Free energy of a lattice gas with plaquette interactions

Each site of the infinite square lattice is empty (0) or occupied (1). Every 2×2 block has Boltzmann weight 1 with no particle or three particles; 2 with one particle, just an adjacent pair or four particles; and is otherwise forbidden. Bound κ = lim Z^(1/N), where Z sums these weights on a rectangle of N sites with free boundaries. The free energy per site is −kT ln κ.

Bounds are rounded outwards (lower ones down, upper ones up), and the gaps between them come from the printed numbers.

Let λₙ and μₙ be the growth factors of Z per row on an open strip and on a cylinder, with rows of n sites. Building Z column by column instead uses a matrix S that is symmetric, because the weights are mirror symmetric. Rayleigh's principle for S, with half of a strip as trial vector, gives κ^(n−m) ≥ λₙ/λₘ for odd m < n, and tr Sⁿ gives κⁿ ≤ μₙ for even n (Calkin–Wilf).

Each growth factor is the top eigenvalue of a transfer matrix T. Rows equivalent under spatial symmetry form one class. Entry (i, j) sums the weights of all rows of class j that can follow one of class i. Rows that are forbidden, or that nothing can follow, are left out.

Strip of 1, on 0, 1: T = [1 1; 1 1], so λ₁ = 2.
Strip of 2, on 00, 01, 11: T = [1 4 2; 2 2 1; 2 2 2] has the characteristic factor x³ − 5x² − 6x + 6, so λ₂ ≈ 5.8503.
Cylinder of 2, joined both ways round, on 00, 01, 11: T = [1 8 4; 4 4 1; 4 2 4] has the characteristic factor x³ − 9x² − 26x + 114, so μ₂ ≈ 10.444.
Strip of 3, on 000, 001, 010, 011, 101, 111: T = [1 4 4 8 4 4; 2 6 0 2 4 2; 4 0 4 4 0 1; 4 2 2 5 0 2; 4 8 0 0 4 1; 4 4 1 4 1 4] maps (40, 28, 22, 26, 31, 32) to (700, 488, 384, 454, 540, 557), so 557/32 ≤ λ₃ ≤ 700/40. Numerically, λ₃ ≈ 17.449.
Cylinder of 3, on 000, 001, 011, 111: T = [1 12 24 8; 4 4 8 2; 8 8 8 2; 8 6 6 8] maps (38, 17, 25, 28) to (1066, 476, 696, 780), so 696/25 ≤ μ₃ ≤ 1066/38. Numerically, μ₃ ≈ 27.933.
Strip of 4, on 0000, 0001, 0010, 0011, 0101, 0110, 0111, 1001, 1011, 1111: T = [1 4 8 8 16 8 16 4 16 8; 2 6 8 10 8 0 4 4 12 4; 4 8 4 2 8 4 6 0 4 2; 4 10 2 4 4 2 6 4 8 4; 8 8 8 4 8 0 2 0 4 1; 8 0 8 4 0 8 8 0 0 2; 8 4 6 6 2 4 10 0 1 4; 4 8 0 8 0 0 0 4 8 2; 8 12 4 8 4 0 1 4 8 2; 8 8 4 8 2 2 8 2 4 8] maps (41, 28, 21, 24, 23, 19, 23, 18, 27, 28) to (2129, 1442, 1082, 1250, 1182, 984, 1201, 924, 1399, 1464), so 924/18 ≤ λ₄ ≤ 1464/28. Numerically, λ₄ ≈ 51.810.
Cylinder of 4, on 0000, 0001, 0011, 0101, 0111, 1111: T = [1 16 32 32 64 16; 4 20 8 16 20 4; 8 8 16 0 16 4; 16 32 0 16 8 1; 16 20 16 4 17 4; 16 16 16 2 16 16] maps (49, 23, 17, 27, 27, 29) to (4017, 1880, 1396, 2197, 2199, 2374), so 2197/27 ≤ μ₄ ≤ 1396/17. Numerically, μ₄ ≈ 81.714.

Each eigenvalue lies between a Rayleigh quotient and the largest ratio (Tv)ᵢ/vᵢ of a positive vector (Collatz–Wielandt), and what follows uses those enclosures unrounded, or the exact values. The table skips some odd n, takes the best m, and gives the least gap so far in ln κ over the estimated entropy, Δ ≈ 0.53 per site.
n | m | κ ≥ | κ ≤ | gap/Δ | time
2 | 1 | 2.9251 | 3.2318 | 19% | <0.01 s
3 | 1 | 2.9536 | – | 17% | <0.01 s
4 | 3 | 2.9692 | 3.0066 | 2.4% | <0.01 s
5 | 3 | 2.9724 | – | 2.2% | <0.01 s
6 | 5 | 2.9728 | 2.9803 | 0.48% | <0.01 s
8 | 7 | 2.9735 | 2.9753 | 0.11% | <0.01 s
10 | 9 | 2.97364 | 2.97412 | 0.030% | 0.01 s
12 | 11 | 2.97367 | 2.97381 | 0.0089% | 0.04 s
14 | 13 | 2.973680 | 2.973722 | 0.0027% | 0.1 s
16 | 15 | 2.973681 | 2.973695 | 0.00089% | 0.9 s

Parity matters here: λ₃/λ₂ = 2.9825 exceeds κ. The trial vector may also weight the states 0, 1 along each side of the strip: (7, 6) lifts √(λ₅/λ₃) from 2.97241 to 2.97350.

Altogether 1.0898005 ≤ ln κ ≤ 1.0898053. With all weights raised to the powers 1 ∓ 0.005, μ₁₆ gives κ ≤ 2.965351 and κ ≤ 2.982071. As ln κ is convex in that power, chords to κ ≥ 2.973681 bound its slope, the mean log weight per site: 0.5610 ≤ ⟨ln w⟩ ≤ 0.5635. So the entropy has 0.5263 ≤ ln κ − ⟨ln w⟩ ≤ 0.5289.